TM gap above band 4 of a square photonic crystal of square rods, with plane group p4

Light in the plane of an infinite crystal obeys −∇²E = (2πν)² εE, for the field perpendicular to the plane, where ν is 1 over the vacuum wavelength. The cell is spanned by perpendicular vectors of length 1. With centres in fractional coordinates, ε = 6 in squares of side 0.24 (parallel to the axes) centred at (0.15, 0.3), (0.3, 0.85), (0.7, 0.15) and (0.85, 0.7); and ε = 2 elsewhere. Bound max ν₄(k) and min ν₅(k) over the Brillouin zone.

Bounds, including that on |k|, are rounded outwards (lower ones down, upper ones up). So are the percentages that bound gap/midgap, which come from the printed bounds on ν.

Wave vectors are listed in the reciprocal basis, so exp(2πi G·r) is periodic for integers G = (h, j), and |G|² = h² + j². The squares fill f = 4×0.24² ≈ 0.2304 of the cell. So ε has mean 2.922 and Fourier coefficients 4 × f F S, where F is the product of sin x/x at x = π × side × each Cartesian component of G, and S is the mean of exp(−2πi G·r) over the centres. These are the first few, with each entry calculated from unrounded values:

G | G² | F | S | coefficient
(1, 0) | 1 | 0.908 | 0.139 | 0.117
(1, 1) | 2 | 0.824 | −0.182 | −0.138
(2, 0) | 4 | 0.662 | −0.559 | −0.341
(2, 1) | 5 | 0.601 | −0.880 | −0.487
(1, 2) | 5 | 0.601 | 0.5 | 0.277
(2, 2) | 8 | 0.438 | 0.25 | 0.101
(3, 0) | 9 | 0.341 | −0.071 | −0.022

Write [g] for a function's matrix in the kept plane waves. Ritz's method, with [ε], gives upper bounds. By Cauchy–Schwarz, multiplication by a positive g is at least the operator that is [1/g]⁻¹ on those waves and 0 on the rest. Apply that to g = c − ε, with a constant c > 6. The omitted waves then decouple and see ε = c. So replacing [ε] by c − [1/g]⁻¹ gives lower bounds, so long as each omitted wave has |k + G|² ≥ cν².

Symmetry and time reversal leave 1/4 of the zone, a triangle with corners Γ = (0, 0), M = (1/2, 1/2) and M′ = (1/2, −1/2). There |k| ≤ 0.7072, so c = (least omitted |G| − 0.7072)²/0.86², rounded down, serves up to ν = 0.86. Where a coarse search puts the edges:

waves | next G² | c | ν₄ at (1/8, 1/8) | ν₅ at Γ | time
13 | 5 | 3.16 | ≤ 0.605, no lower bound | ≤ 0.662, no lower bound | 2 ms
45 | 16 | 14.6 | [0.5864, 0.5939] | [0.6484, 0.6560] | 6 ms
137 | 45 | 48.6 | [0.5923, 0.5935] | [0.6541, 0.6553] | 31 ms
349 | 113 | 133 | [0.59312, 0.59338] | [0.65486, 0.65508] | 0.2 s

With 349 waves, the symmetry points and corners have:

k | vacuum ν² | ν₄ | ν₅
Γ | 0, 1 (×4) | [0.559, 0.561] | [0.654, 0.656]
X = (1/2, 0) | 1/4 (×2), 5/4 (×4) | [0.586, 0.587] | [0.712, 0.713]
M | 1/2 (×4), 5/2 (×8) | [0.433, 0.434] | [0.801, 0.803]

The quadratic form is convex in k. So on a triangle, the top Ritz value in the centre's four lowest states is greatest at a corner, and bounds ν₄ from above. Five triangles give ν₄ ≤ 0.6285:

corners | its ν there
Γ, (1/4, 1/4), (1/2, 0) | 0.6082, 0.6147, 0.6101
Γ, (1/2, 0), (1/4, −1/4) | 0.6072, 0.6218, 0.6128
(1/4, −1/4), (1/2, −1/4), M′ | 0.5923, 0.5229, 0.4368
(1/4, −1/4), (1/2, 0), (1/2, −1/4) | 0.5826, 0.6191, 0.5272
(1/4, 1/4), M, (1/2, 0) | 0.5870, 0.4443, 0.6285

For ν₅, take the lower-bound form, replace it by its tangent in k at the centre, and add a large penalty, of rank four, on its own four lowest states there. The least eigenvalue is then at most ν₅², and concave in k, so it's least at a corner. Five triangles give ν₅ ≥ 0.6069:

corners | its ν there
Γ, (1/4, 0), (1/4, −1/4) | 0.6230, 0.6837, 0.7013
Γ, (1/4, 1/4), (1/2, 0) | 0.6069, 0.7013, 0.6698
(1/4, −1/4), (1/2, 0), M′ | 0.7266, 0.6578, 0.7835
(1/4, 0), (1/2, 0), (1/4, −1/4) | 0.6810, 0.6847, 0.7244
(1/4, 1/4), M, (1/2, 0) | 0.7271, 0.7836, 0.6546

Now bisect the worst cell repeatedly, each half keeping its parent's bound if that is better.

triangles | max ν₄ ≤ | min ν₅ ≥ | gap/midgap ≥ | time
1 + 1 | 0.7460 | 0.5223 | not proved | 82 ms
5 + 5 | 0.6285 | 0.6069 | not proved | 0.5 s
20 + 20 | 0.6043 | 0.6544 | 7.9% | 2.1 s
80 + 80 | 0.5983 | 0.6548 | 9.0% | 9.4 s
240 + 80 | 0.5981 | 0.6548 | 9.0% | 13 s

So 0.5981 < ν < 0.6548 has no TM mode. Conversely ν₄ ≥ 0.5977 at (3/16, 9/64) and ν₅ ≤ 0.65508 at Γ, which encloses both edges and limits the ratio to 9.2%. Before rounding, the cutoff's uncertainty in those two levels makes up 91% of the enclosures' combined width. Those two Ritz states hold 78% and 23% of their electric energy where ε = 6.

TE modes fill this gap: band 4 runs from below 0.453 at M to above 0.671 at X = (1/2, 0).

With 145 waves and other sizes:

side | max ν₄ | min ν₅
0.21 | [0.622, 0.627] | [0.671, 0.673]
0.23 | [0.604, 0.608] | [0.660, 0.662]
0.25 | [0.588, 0.591] | [0.646, 0.649]
0.27 | [0.574, 0.577] | [0.631, 0.634]

Raising ε anywhere lowers every frequency, so 0.627 < ν < 0.631 stays free of TM modes even if each side errs independently by up to 0.03.